Bounds on the magnetization curve of the mixed-spin (3/2, 1) Heisenberg antiferromagnet on the two-sublattice hyperoctagon lattice

Spins 3/2 (A sites) and 1 (B sites) sit on the infinite hyperoctagon lattice (the cubic three-coordinated net (10,3)-a). Its 3D cell has eight sites (A1 to A4, B1 to B4), and B3(0,0,−1) is B3 shifted by (0,0,−1) cells. Each cell's twelve bonds are equivalent, with J = 1: A1–B1, A1–B2, A1–B3, A2–B1, A2–B3(0,0,−1), A2–B4, A3–B2(1,0,0), A3–B3, A3–B4(0,−1,1), A4–B1, A4–B2(0,1,0), A4–B4(−1,0,0).
H = Σ J Sᵢ·Sⱼ − h Σ Sᶻᵢ counts each bond once, with ħ = 1. Bound the ground-state energy per site e at every h ≥ 0, and the field h* at which all spins become polarized.

Decimal bounds and ranges are rounded outwards (lower ends down, upper ends up). Gaps come from the rounded bounds.

Let c be the mean of ⟨S·S⟩ over the bonds, and m that of ⟨Sᶻ⟩, which by site letter is m = (1/2)m(A) + (1/2)m(B). Then e = (3/2)c − hm. A piece with total spin T has Tᶻ ≤ T, so any rising line under its levels, plotted against T, is an operator inequality in Tᶻ. Averaged over the piece's symmetry copies, it holds for these means in any state. S₁, S₂, … are a piece's spins as listed, and a sum of spins shares its letter with its quantum number.

The bond B1–A1 has levels −5/2, −1, 3/2 at T = 1/2, 3/2, 5/2, so c ≥ max[−5/2, (3/2)m(A) + (3/2)m(B) − 13/4, (5/2)m(A) + (5/2)m(B) − 19/4].
(a) On the three-arm star {B1, A1, A2, A4}, K = S₂+S₃+S₄ and T = S₁+K give S₁·K = (1/2)T(T+1) − (1/2)K(K+1) − 1. Its lowest level for each T is −5/2, −7/2, −9/2, −11/2, −1, 9/2 at T = 1/2, 3/2, 5/2, 7/2, 9/2, 11/2, and Tᶻ averages to 3m(A) + m(B). So
  3c ≥ max[−11/2, (27/2)m(A) + (9/2)m(B) − 85/4, (33/2)m(A) + (11/2)m(B) − 103/4].

Minimizing e under these, with c ≤ 3/2, |m(A)| ≤ 3/2 and |m(B)| ≤ 1, gives a broken line:
h | optimal c | optimal m(A), m(B) | e ≥
0 to 9/2 | −11/6 | −1/18, 1 | −11/4 − (17/36)h
9/2 to 15/2 | −1 | 1/2, 1 | −3/2 − (3/4)h
above 15/2 | 3/2 | 3/2, 1 | 9/4 − (5/4)h
As e is concave in h, and its slope is at least −5/4, only the corners need proof, each by a positive combination of the inequalities:
  h = 0: e = (3/2)c ≥ −11/4
  h = 9/2: e = (3/4)(2c − 3m(A) − 3m(B)) ≥ −39/8
  h = 15/2: e = (3/4)(2c − 5m(A) − 5m(B)) ≥ −57/8

Trial states give upper bounds. In the cone state the spins have azimuth 0° at A1, 0° at A2, 0° at A3, 0° at A4, 180° at B1, 180° at B2, 180° at B3, 180° at B4 in every cell, and one polar angle θ. So e ≤ −(9/4) sin²θ + (9/4) cos²θ − (5/4)h cos θ, which is least at cos θ = (5/36)h, up to 1.
State 1 has A1, A2, A3 and A4 down and the rest up: c = −3/2 and m = −1/4, so e ≤ −9/4 + (1/4)h.
State 2 has B1, B2, B3 and B4 down and the rest up: c = −3/2 and m = 1/4, so e ≤ −9/4 − (1/4)h.
State 3 has all spins up: c = 3/2 and m = 5/4, so e ≤ 9/4 − (5/4)h.

The pieces are added one at a time below. Gaps are relative to 2.250, the size of the trial energy at h = 0. The last column is what the inequalities allow once e is at most the trial energy, before that is rounded.
h | e ≥ from bonds | with (a) | e ≤ | gap | m over its saturated value
0 | −3.750 | −2.750 | −2.250 (state 1) | 22% | ≤ 0.47
2 | −4.250 | −3.695 | −2.750 (state 2) | 42% | ≤ 0.64
4 | −4.750 | −4.639 | −3.638 (cone) | 44% | 0.17 to 0.80
6 | −6.000 | −6.000 | −5.375 (cone) | 28% | 0.35 to 0.94

Above h = 15/2 the lower bound equals the polarized state's energy, so h* ≤ 15/2 = 7.5. The cone is lower than that state up to h = 36/5. Small tilts εu, with u = −2, −2, −2, −2, 3, 3, 3, 3 on A1, A2, A3, A4, B1, B2, B3, B4, do better. As Σ(uᵢ − uⱼ)² is 300, they change a cell's energy by ε²/2 times hΣSᵢuᵢ² − ΣJSᵢSⱼ(uᵢ − uⱼ)² = 60h − 450, which is negative for h < 15/2. So h* = 15/2 exactly.